Local energies for two electrons on a strip of three triangles

The bonds ⟨ij⟩ are 1–2, 1–3, 2–3, 2–4, 3–4, 3–5, 4–5. An up and a down electron hop with amplitude −t, and have energy U on the same site and V on bonded sites. Enclose the lowest eigenvalue E₀ for
  (a) t = 2 on 1–2, 4–5 and 1 elsewhere; U = 8; V = 2
  (b) t = 1 on 2–3, 3–4 and 2 elsewhere; U = 6; V = 3
  (c) t = 1; U = 8; V = 0

Bounds are rounded outwards (lower ones down, upper ones up). Percentages come from the rounded numbers as printed.

(a) Let ψ depend on the particles' sites, in the order named. No off-diagonal element is positive, so by Perron–Frobenius some ground state is nonnegative and has every symmetry. Up to the site permutation (1 5)(2 4), and exchanging the electrons, the amplitudes (with their weights) are ψ₁ on [1,1] (2), ψ₂ on [1,2] (4), ψ₃ on [1,3] (4), ψ₄ on [1,4] (4), ψ₅ on [1,5] (2), ψ₆ on [2,2] (2), ψ₇ on [2,3] (4), ψ₈ on [2,4] (2), ψ₉ on [3,3] (1). The weight w counts the configurations that share an amplitude. H is symmetric for the squared norm Σ wψ², and ⟨H⟩ = Σ wψ(Hψ)/Σ wψ². On the amplitudes, H acts as
  (Hψ)₁ = 8ψ₁ − 4ψ₂ − 2ψ₃
  (Hψ)₂ = −2ψ₁ + 2ψ₂ − ψ₃ − ψ₄ − 2ψ₆ − ψ₇
  (Hψ)₃ = −ψ₁ − ψ₂ + 2ψ₃ − ψ₄ − ψ₅ − 2ψ₇ − ψ₉
  (Hψ)₄ = −ψ₂ − ψ₃ − 2ψ₅ − ψ₇ − 2ψ₈
  (Hψ)₅ = −2ψ₃ − 4ψ₄
  (Hψ)₆ = −4ψ₂ + 8ψ₆ − 2ψ₇ − 2ψ₈
  (Hψ)₇ = −ψ₂ − 2ψ₃ − ψ₄ − ψ₆ + ψ₇ − ψ₈ − ψ₉
  (Hψ)₈ = −4ψ₄ − 2ψ₆ − 2ψ₇ + 2ψ₈
  (Hψ)₉ = −4ψ₃ − 4ψ₇ + 8ψ₉
The row sums are 2, −5, −5, −7, −6, 0, −6, −6, 0, so E₀ ≥ −7 (Gershgorin).

For any positive ψ, the lowest level is a weighted average of the entry-by-entry ratios Hψ/ψ, as the overlap of ψ with that nonnegative ground state shows. So the least ratio is a lower bound (Barta), while ⟨H⟩ is an upper bound. ψ = (1, 2, 3, 4, 4, 2, 3, 4, 2) gives Hψ = (−6, −12, −13, −24, −22, −6, −17, −18, −8), with ratios of about −6, −6, −4.33, −6, −5.5, −3, −5.67, −4.5, −4. The least gives E₀ ≥ −6, and ⟨H⟩ = (−12 − 96 − 156 − 384 − 176 − 24 − 204 − 144 − 16)/(2 + 16 + 36 + 64 + 32 + 8 + 36 + 32 + 4) = −606/115 ≤ −5.2695.

ψ = (5, 9, 11, 18, 18, 7, 12, 15, 7) gives Hψ = (−18, −47, −59, −98, −94, −34, −66, −80, −36), with ratios of about −3.6, −5.22, −5.36, −5.44, −5.22, −4.86, −5.5, −5.33, −5.14. The least gives E₀ ≥ −11/2 = −5.5, and ⟨H⟩ = (−180 − 1692 − 2596 − 7056 − 3384 − 476 − 3168 − 2400 − 252)/(50 + 324 + 484 + 1296 + 648 + 98 + 576 + 450 + 49) = −7068/1325 ≤ −5.3343.

Hence −5.5 ≤ E₀ ≤ −5.3343, a gap of 3.1% of the trial energy's depth below the best unsymmetrized configuration (at 0). Numerically (uncertified) E₀ ≈ −5.3399, so the lower bound has 97% of the slack.

(b) Now
  (Hψ)₁ = 6ψ₁ − 4ψ₂ − 4ψ₃
  (Hψ)₂ = −2ψ₁ + 3ψ₂ − ψ₃ − 2ψ₄ − 2ψ₆ − 2ψ₇
  (Hψ)₃ = −2ψ₁ − ψ₂ + 3ψ₃ − ψ₄ − 2ψ₅ − 2ψ₇ − 2ψ₉
  (Hψ)₄ = −2ψ₂ − ψ₃ − 2ψ₅ − 2ψ₇ − 2ψ₈
  (Hψ)₅ = −4ψ₃ − 4ψ₄
  (Hψ)₆ = −4ψ₂ + 6ψ₆ − 2ψ₇ − 4ψ₈
  (Hψ)₇ = −2ψ₂ − 2ψ₃ − 2ψ₄ − ψ₆ + ψ₇ − ψ₈ − ψ₉
  (Hψ)₈ = −4ψ₄ − 4ψ₆ − 2ψ₇ + 3ψ₈
  (Hψ)₉ = −8ψ₃ − 4ψ₇ + 6ψ₉
The row sums are −2, −6, −7, −9, −8, −4, −8, −7, −6, so E₀ ≥ −9.

ψ = (3, 4, 5, 6, 6, 4, 5, 5, 5) gives Hψ = (−18, −29, −33, −45, −44, −22, −39, −35, −30), with ratios of about −6, −7.25, −6.6, −7.5, −7.33, −5.5, −7.8, −7, −6. The least gives E₀ ≥ −39/5 = −7.8, and ⟨H⟩ = (−108 − 464 − 660 − 1080 − 528 − 176 − 780 − 350 − 150)/(18 + 64 + 100 + 144 + 72 + 32 + 100 + 50 + 25) = −4296/605 ≤ −7.1008.

ψ = (8, 12, 14, 19, 18, 11, 16, 15, 14) gives Hψ = (−56, −86, −101, −136, −132, −74, −114, −107, −92), with ratios of about −7, −7.17, −7.21, −7.16, −7.33, −6.73, −7.125, −7.13, −6.57. The least gives E₀ ≥ −22/3 ≥ −7.3334, and ⟨H⟩ = (−896 − 4128 − 5656 − 10336 − 4752 − 1628 − 7296 − 3210 − 1288)/(128 + 576 + 784 + 1444 + 648 + 242 + 1024 + 450 + 196) ≤ −7.1358.

Hence −7.3334 ≤ E₀ ≤ −7.1358, a gap of 2.8% of the trial energy's depth below the best unsymmetrized configuration (at 0). Numerically E₀ ≈ −7.1383, so the lower bound has 99% of the slack.

(c) Now
  (Hψ)₁ = 8ψ₁ − 2ψ₂ − 2ψ₃
  (Hψ)₂ = −ψ₁ − ψ₃ − ψ₄ − ψ₆ − ψ₇
  (Hψ)₃ = −ψ₁ − ψ₂ − ψ₄ − ψ₅ − ψ₇ − ψ₉
  (Hψ)₄ = −ψ₂ − ψ₃ − ψ₅ − ψ₇ − ψ₈
  (Hψ)₅ = −2ψ₃ − 2ψ₄
  (Hψ)₆ = −2ψ₂ + 8ψ₆ − 2ψ₇ − 2ψ₈
  (Hψ)₇ = −ψ₂ − ψ₃ − ψ₄ − ψ₆ − ψ₇ − ψ₈ − ψ₉
  (Hψ)₈ = −2ψ₄ − 2ψ₆ − 2ψ₇
  (Hψ)₉ = −4ψ₃ − 4ψ₇ + 8ψ₉
The row sums are 4, −5, −6, −5, −4, 2, −7, −6, 0, so E₀ ≥ −7.

ψ = (2, 4, 4, 4, 3, 2, 5, 4, 3) gives Hψ = (0, −17, −21, −20, −16, −10, −26, −22, −12), with ratios of about 0, −4.25, −5.25, −5, −5.33, −5, −5.2, −5.5, −4. The least gives E₀ ≥ −11/2 = −5.5, and ⟨H⟩ = (−272 − 336 − 320 − 96 − 40 − 520 − 176 − 36)/(8 + 64 + 64 + 64 + 18 + 8 + 100 + 32 + 9) = −1796/367 ≤ −4.8937.

ψ = (5, 13, 16, 16, 13, 8, 20, 18, 11) gives Hψ = (−18, −65, −78, −80, −64, −38, −102, −88, −56), with ratios of about −3.6, −5, −4.875, −5, −4.92, −4.75, −5.1, −4.89, −5.09. The least gives E₀ ≥ −51/10 = −5.1, and ⟨H⟩ = (−180 − 3380 − 4992 − 5120 − 1664 − 608 − 8160 − 3168 − 616)/(50 + 676 + 1024 + 1024 + 338 + 128 + 1600 + 648 + 121) ≤ −4.9720.

Hence −5.1 ≤ E₀ ≤ −4.9720, a gap of 2.6% of the trial energy's depth below the best unsymmetrized configuration (at 0). Numerically E₀ ≈ −4.9750, so the lower bound has 98% of the slack.